The anatomy of a DQG certificate for hydrogen peroxide (HOOH), (14e, 10o)

The model geometry is C2, with these bond lengths in Å: O1–O2 1.42; O1–H1, O2–H2 0.97. Angle: H1–O1–O2 101°. Dihedral: H1–O1–O2–H2 −117°. H is the Coulomb Hamiltonian of 14 electrons in the 10 natural orbitals of a ¹A CASSCF/cc-pVDZ solution, with 2 inner orbitals (1 a, 1 b) kept full. This finite model is defined by its integrals in double precision, and its lower bounds say nothing about the continuum.

Orbitals (C2 labels; main atomic weights):
1 (a): π(O1–O2); O 2p 96%
2 (b): nonbonding; O 2p 96%
3 (a): mainly s; O 2s 85%, O 2p 10%
4 (b): mixed; O 2s 74%, O 2p 24%
5 (b): σ(O–H); O 2p 65%, H 1s 28%
6 (a): σ(O–H); O 2p 69%, H 1s 28%
7 (a): σ(O1–O2); O 2p 97%
8 (b): σ*(O1–O2); O 2p 87%, O 2s 10%
9 (a): σ*(O–H); H 1s 56%, O 2p 23%, non-valence 11%
10 (b): σ*(O–H); H 1s 63%, O 2p 22%

The determinant Φ with occupations |2222222000⟩ lies at −150.7831 hartree. E is H's lowest singlet eigenvalue, in millihartree (mEh) from there, and −E will be called the correlation energy. Which spin and symmetry blocks of the D, Q and G conditions carry the lower bound, and which squares hold its slack?

Energy bounds are rounded outwards (lower ones down, upper ones up). The gaps and percentages that follow come from the printed numbers, except the channels' shares in Φ and Ψ, which are rounded to add up to 100%.

⟨H⟩ is linear in the one- and two-electron density matrices (the moments), so its minimum under conditions that every state obeys is a lower bound, here certified in interval arithmetic. The minimizing moments are called the optimum. With annihilators a, occupations n = a†a and their total N, ⟨B†B⟩ ≥ 0 for any linear combination B of monomials aa (D), a†a† (Q) or a†a (G). The moments are spin-invariant, and obey the sum rules ⟨X(N − 14)⟩ = ⟨XS_z⟩ = 0 for X = 1 or a†a. So the 14 electrons form 28 singlet and 63 triplet pairs, and the 6 holes 6 and 9. The singlet operators are P(p,q) = (a_p↑a_q↓ + a_q↑a_p↓)/√2, P(p,p) = a_p↑a_p↓ and C(p,q) = (a†_p↑a_q↑ + a†_p↓a_q↓)/√2, and the triplets are represented by R(p,q) = a_p↑a_q↑ and M(p,q) = a†_p↑a_q↓. Each condition thus splits into a singlet and a triplet channel, which are matrices with a row for each operator.

Full CI (2,500 ¹A functions) gives a state Ψ with the leading weights |2222222000⟩ 0.945, |2222220200⟩ 0.025, |2222112011⟩ 0.0094, |2222211101⟩ 0.0036, |2222121110⟩ 0.0034, |2222202020⟩ 0.0028 and occupations 1.999, 1.999, 1.999, 1.997, 1.977, 1.975, 1.942, 0.063, 0.025, 0.025. Ψ proves E ≤ −108.36 and is numerically exact, so a lower bound's gap to that is its own slack. DQG gives E ≥ −115.06 in 4.1 s, a gap of 6.70 mEh, or 6.2% of the correlation energy.

The multipliers found write H − L = Σ w B†B, with L the bound and w ≥ 0 in mEh, up to the sum rules and the spin average. So in Φ the squares add up to −L = 115.06 mEh. These are the largest, with the leading terms of each normalized B (all such details are uncertified).
block | terms of B that annihilate Φ | its other terms | w | ⟨B†B⟩ in Φ | product
G singlet B | 0.46 C(7,8) − 0.34 C(9,10) − 0.34 C(5,6) + … | 0.10 C(8,7) + 0.05 C(10,6) + 0.05 C(9,5) | 2308 | 0.014 | 32.3
G singlet B | 0.59 C(5,9) + 0.58 C(6,10) + 0.22 C(9,10) + … | 0.09 C(8,7) + 0.06 C(10,6) + 0.06 C(9,5) + … | 1171 | 0.014 | 16.4
G singlet A | 0.66 C(5,10) + 0.65 C(6,9) − 0.14 C(3,9) + … | 0.09 C(5,5) + 0.09 C(6,6) + 0.08 C(9,6) − 0.08 C(7,7) + 0.08 C(10,5) + … | 1250 | 0.012 | 15.0
G triplet B | 0.46 M(5,9) + 0.44 M(6,10) + 0.44 M(7,8) + … | −0.10 M(8,7) − 0.06 M(10,6) − 0.06 M(9,5) + … | 696 | 0.016 | 11.1
That is 65% of the sum.

In Ψ they add up to the gap, and the bound would be exact if every B annihilated Ψ. These are the largest there.
block | terms of B that annihilate Φ | its other terms | w | ⟨B†B⟩ in Ψ | product
G singlet B | 0.46 C(7,8) − 0.34 C(9,10) − 0.34 C(5,6) + … | 0.10 C(8,7) + 0.05 C(10,6) + 0.05 C(9,5) | 2308 | 0.00034 | 0.785
G singlet B | 0.44 C(3,8) + 0.43 C(8,9) + 0.31 C(4,7) + … | 0.01 C(8,3) + … | 265 | 0.0017 | 0.451
G singlet A | 0.38 C(3,6) + 0.36 C(4,5) + 0.34 C(3,7) + … | −0.23 C(6,6) − 0.23 C(5,5) + 0.20 C(7,7) + 0.09 C(2,2) + 0.08 C(1,1) + … | 491 | 0.00079 | 0.388
G singlet B | 0.59 C(5,9) + 0.58 C(6,10) + 0.22 C(9,10) + … | 0.09 C(8,7) + 0.06 C(10,6) + 0.06 C(9,5) + … | 1171 | 0.00032 | 0.375
That is 30% of the sum.

Each channel's share of those two sums, over all its squares before rounding, and the bound without it:
channel | rows | in Φ | in Ψ | E ≥ without it | factor on the gap
D singlet | 55 | 5% | 2% | −117.01 | ×1.29
D triplet | 45 | < 1% | < 1% | −115.06 | ×1.00
Q singlet | 55 | 13% | 11% | −135.0 | ×3.98
Q triplet | 45 | < 1% | 12% | −118.37 | ×1.49
G singlet | 100 | 62% | 58% | −652 | ×81.1
G triplet | 100 | 20% | 17% | −125.63 | ×2.58

Without the G singlet, the optimum violates G, for example on orbitals 1 [π(O1–O2)], 2 [nonbonding], 7 [σ(O1–O2)], 8 [σ*(O1–O2)] and 9, 10 [σ*(O–H)]. Take B₁ = a†₇↓a₈↓, B₂ = a†₁₀↓a₉↓ and B₃ = a†₂↑a₁↑.
rounded mean of | Ψ | optimum
B₁†B₁ = (1−n₇↓)n₈↓ = n₈↓ − n₇↓n₈↓ | 0.029 | 0.232
B₂†B₂ = n₉↓(1−n₁₀↓) = n₉↓ − n₉↓n₁₀↓ | 0.012 | 0.206
B₃†B₃ = n₁↑(1−n₂↑) = n₁↑ − n₁↑n₂↑ | 0.001 | 0.081
B₁†B₂ = a†₈↓a₇↓a†₁₀↓a₉↓ = a†₈↓a†₁₀↓a₉↓a₇↓ | 0.000 | 0.230
B₁†B₃ = a†₈↓a₇↓a†₂↑a₁↑ = a†₂↑a†₈↓a₇↓a₁↑ | 0.000 | −0.218
B₂†B₃ = a†₉↓a₁₀↓a†₂↑a₁↑ = a†₂↑a†₉↓a₁₀↓a₁↑ | 0.000 | 0.185
For B = B₁ − B₂ + B₃, the last column gives ⟨B†B⟩ = 0.232 + 0.206 + 0.081 − 2×0.230 − 2×0.218 − 2×0.185 = −0.747, against 0.042 in Ψ.

Without the Q singlet, the optimum violates Q, for example on orbitals 7 [σ(O1–O2)] and 8 [σ*(O1–O2)]. Take B₁ = a†₈↑a†₈↓ and B₂ = a†₇↑a†₇↓.
rounded mean of | Ψ | optimum
B₁†B₁ = (1−n₈↑)(1−n₈↓) = 1 − n₈↑ − n₈↓ + n₈↑n₈↓ | 0.965 | 0.947
B₂†B₂ = (1−n₇↑)(1−n₇↓) = 1 − n₇↑ − n₇↓ + n₇↑n₇↓ | 0.025 | 0.020
B₁†B₂ = a₈↓a₈↑a†₇↑a†₇↓ = a†₇↑a†₇↓a₈↓a₈↑ | −0.156 | −0.172
For B = B₁ + 5B₂, the last column gives ⟨B†B⟩ = 0.947 + 25×0.020 − 10×0.172 = −0.273, against 0.030 in Ψ.

Without the G triplet, the optimum violates G, for example on orbitals 9, 10 [σ*(O–H)]. Take B₁ = a†₉↑a₁₀↓ and B₂ = a†₁₀↑a₉↓.
rounded mean of | Ψ | optimum
B₁†B₁ = (1−n₉↑)n₁₀↓ = n₁₀↓ − n₉↑n₁₀↓ | 0.007 | 0.001
B₂†B₂ = n₉↓(1−n₁₀↑) = n₉↓ − n₉↓n₁₀↑ | 0.007 | 0.001
B₁†B₂ = a†₁₀↓a₉↑a†₁₀↑a₉↓ = −a†₁₀↑a†₁₀↓a₉↓a₉↑ | −0.005 | −0.006
In the last column the cross term's size exceeds the Cauchy–Schwarz limit √(0.001×0.001) = 0.001. For B = B₁ + B₂, ⟨B†B⟩ = 0.001 + 0.001 − 2×0.006 = −0.010, against 0.004 in Ψ.

Without the Q triplet, the optimum violates Q, for example on orbitals 7 [σ(O1–O2)] and 8 [σ*(O1–O2)]. For B = a†₇↑a†₈↑, B†B = (1−n₇↑)(1−n₈↑) = 1 − n₇↑ − n₈↑ + n₇↑n₈↑ has the mean 0.001 in Ψ, but −0.002 in that optimum.

Without the D singlet, the optimum violates D, for example on orbitals 7 [σ(O1–O2)], 8 [σ*(O1–O2)] and 10 [σ*(O–H)]. Take B₁ = a₇↓a₇↑, B₂ = a₈↓a₈↑ and B₃ = a₁₀↓a₁₀↑.
rounded mean of | Ψ | optimum
B₁†B₁ = n₇↑n₇↓ | 0.967 | 0.967
B₂†B₂ = n₈↑n₈↓ | 0.027 | 0.028
B₃†B₃ = n₁₀↑n₁₀↓ | 0.005 | 0.007
B₁†B₂ = a†₇↑a†₇↓a₈↓a₈↑ | −0.156 | −0.160
B₁†B₃ = a†₇↑a†₇↓a₁₀↓a₁₀↑ | −0.004 | −0.031
B₂†B₃ = a†₈↑a†₈↓a₁₀↓a₁₀↑ | 0.002 | −0.009
For B = B₁ + 4B₂ + 3B₃, the last column gives ⟨B†B⟩ = 0.967 + 16×0.028 + 9×0.007 − 8×0.160 − 6×0.031 − 24×0.009 = −0.204, against 0.220 in Ψ.

Dropping a single symmetry block of G gives these lower bounds, and factors on the gap.
symmetry | rows | singlet | triplet
A | 50 | −155.5 (×7.04) | −117.92 (×1.43)
B | 50 | −635 (×78.6) | −123.52 (×2.26)